Certified bond orders and spin densities of the cation of squaric acid in the Pariser–Parr–Pople model

The neutral parent is C₄H₂O₄, with the SMILES O=C1C(O)=C(O)C1=O. Its eight heavy atoms, numbered in that order, have one π orbital each, and the eight bonds are 1–2–3–4, 5–6, 7–8, 2–7, 3–5 and 5–7. The Hamiltonian is H = −t Σ hᵢⱼ + Σ εᵢnᵢ + U Σ nᵢ↑nᵢ↓ + Σ Vᵢⱼ(nᵢ − zᵢ)(nⱼ − zⱼ), where hᵢⱼ = Σσ (c†ᵢσ cⱼσ + h.c.) hops along a bond. Here t = 2.4 eV and U = 11.26 eV. The site energy εᵢ is −4 eV on oxygens 1 and 8, −12 eV on oxygens 4 and 6, and 0 elsewhere. The core charge zᵢ is 2 on atoms 4 and 6, and 1 elsewhere. The geometry is idealized as flat, with bonds of 1.4 Å, regular rings and radial bonds from the rings. The last sum has each pair of atoms once. At r Å apart, Vᵢⱼ is Ohno's form U/√(1 + (Ur/14.4)²) rounded to 0.01 eV, which at the shortest distances gives 7.59 eV at 1.40 Å, 6.11 eV at 1.98 Å and 4.99 eV at 2.59 Å.

Consider the lowest state of this finite lattice model with nine π electrons and total spin S = Sᶻ = 1/2, or the equal mixture if there are several. We bound its expectation values of 12 local operators X, such as h₁₂, Sᶻ₄, n₂↑n₂↓ and S₁·S₂. A bond's order is ⟨hᵢⱼ⟩/2.

Bounds are rounded outwards (lower ones down, upper ones up, after a tiny safety margin that can shift even round values). Ratios and percentages come from the printed numbers.

The Hückel levels are −12.600, −12.400, −6.208, −4.877, −2.838, 0.796, 0.847 and 5.281 eV, so nine free electrons leave an open shell, with one in the orbital at −2.838 eV. Atom by atom, the frontier orbital is (0.45, −0.22, −0.49, 0.13, −0.49, 0.13, −0.22, 0.45) at −2.838 eV. A Lanczos vector of spin 1/2 over 3920 determinants shows that the lowest doublet has ⟨H⟩ ≤ −50.2628 eV, against −49.4705 eV for the best determinant found, a correlation energy of 0.7923 eV. So that doublet's ⟨X⟩ lies between the least and greatest values over all moments that obey its ceiling on ⟨H⟩, make ⟨A†B⟩ a positive semidefinite matrix, and have ⟨A†Z⟩ = 0 for Z = Σnᵢ − 9 and the total Sᶻ − 1/2 and S⁺. They are also invariant under the symmetry (1↔8, 2↔7, 3↔5, 4↔6). A and B run over 1, cᵢσ, nᵢ, nᵢ↑nᵢ↓, cᵢ↑cᵢ↓ and the spins Sᵢ and the families below, together with adjoints, spin-rotated images and i ↔ j.

level | added | moments | ⟨H⟩ ≥ | room under the ceiling | room/correlation energy | seconds for all X
1 | nᵢ↓cᵢ↑ on the 8 atoms | 296 | −53.2650 | 3.0022 | 379% | 2.8
2 | c†ᵢσ cⱼσ′ and cᵢσ cⱼσ′ on the 8 bonds | 734 | −51.3446 | 1.0818 | 137% | 17
3 | Sᶻᵢcⱼ↑ + S⁻ᵢcⱼ↓ on the 8 bonds; nᵢcⱼ↑ on the 8 bonds; c†ⱼ↓cᵢ↑cᵢ↓ on the 8 bonds | 1930 | −50.6810 | 0.4182 | 53% | 120
4 | stationarity conditions, ⟨[H, A†B]⟩ = 0, true of any eigenstate, for A and B of the form cᵢ↑ or nᵢ↓cᵢ↑ | 2024 | −50.6747 | 0.4119 | 52% | 150

Each end of each interval on ⟨X⟩ has its own verified certificate.

X | free electrons | level 1 | level 2 | level 3 | level 4 | symmetry-averaged trial state
h₁₂ | 1.325 | [0.39, 1.99] | [0.83, 1.86] | [1.163, 1.796] | [1.197, 1.764] | 1.619
h₂₃ | 0.723 | [−0.20, 1.65] | [0.29, 1.30] | [0.384, 1.088] | [0.402, 1.069] | 0.658
h₂₇ | 0.675 | [−0.71, 1.78] | [−0.02, 1.36] | [0.169, 1.066] | [0.212, 1.023] | 0.552
h₃₄ | 0.578 | [0.24, 1.76] | [0.68, 1.53] | [0.919, 1.416] | [0.996, 1.297] | 1.196
h₃₅ | 0.718 | [−0.66, 1.89] | [0.19, 1.53] | [0.471, 1.342] | [0.564, 1.289] | 0.991
h₁₂ − h₂₇ | 0.650 | [−1.19, 2.34] | [−0.34, 1.68] | [0.209, 1.514] | [0.275, 1.452] | 1.067
Sᶻ₂ | 0.023 | [−0.23, 0.32] | [−0.16, 0.20] | [−0.121, 0.129] | [−0.084, 0.071] | −0.026
Sᶻ₄ | 0.008 | [−0.21, 0.33] | [−0.10, 0.27] | [−0.024, 0.215] | [0.019, 0.169] | 0.120
n₂↑n₂↓ | 0.081 | [−0.01, 0.48] | [0.01, 0.31] | [0.041, 0.216] | [0.062, 0.184] | 0.112
n₄↑n₄↓ | 0.945 | [0.11, 0.97] | [0.28, 0.86] | [0.411, 0.771] | [0.486, 0.699] | 0.599
S₁·S₂ | −0.161 | [−0.68, 0.68] | [−0.54, −0.07] | [−0.472, −0.196] | [−0.464, −0.206] | −0.368
S₂·S₇ | −0.042 | [−0.66, 0.66] | [−0.41, 0.19] | [−0.221, 0.073] | [−0.218, 0.071] | −0.039

Level 3 proves that bond 1–2 has a higher order than 2–7 and that the interaction lowers ⟨S₁·S₂⟩. No level proves that the interaction raises ⟨n₂↑n₂↓⟩ or that the spin density on atom 2 is negative, as in the trial state. Subtracting level 4's intervals of h₁₂ and h₂₇ would give [0.174, 1.552], 1.17 times as wide as bounding the difference itself. Stationarity narrows the intervals by 2% for S₂·S₇ up to 41% for n₄↑n₄↓.

A worse trial state raises the ceiling. At level 3 the interval for h₂₇ then grows like this:

ceiling raised by | room | interval | width/√room
0 | 0.4182 | [0.169, 1.066] | 1.4
0.4 | 0.8182 | [−0.025, 1.239] | 1.4
1 | 1.4182 | [−0.254, 1.425] | 1.4
6 | 6.4182 | [−1.271, 1.996] | 1.3

From the first row to the third, the width goes as the room to the power 0.51, near the ½ expected if the least energy at fixed ⟨X⟩ is quadratic in ⟨X⟩.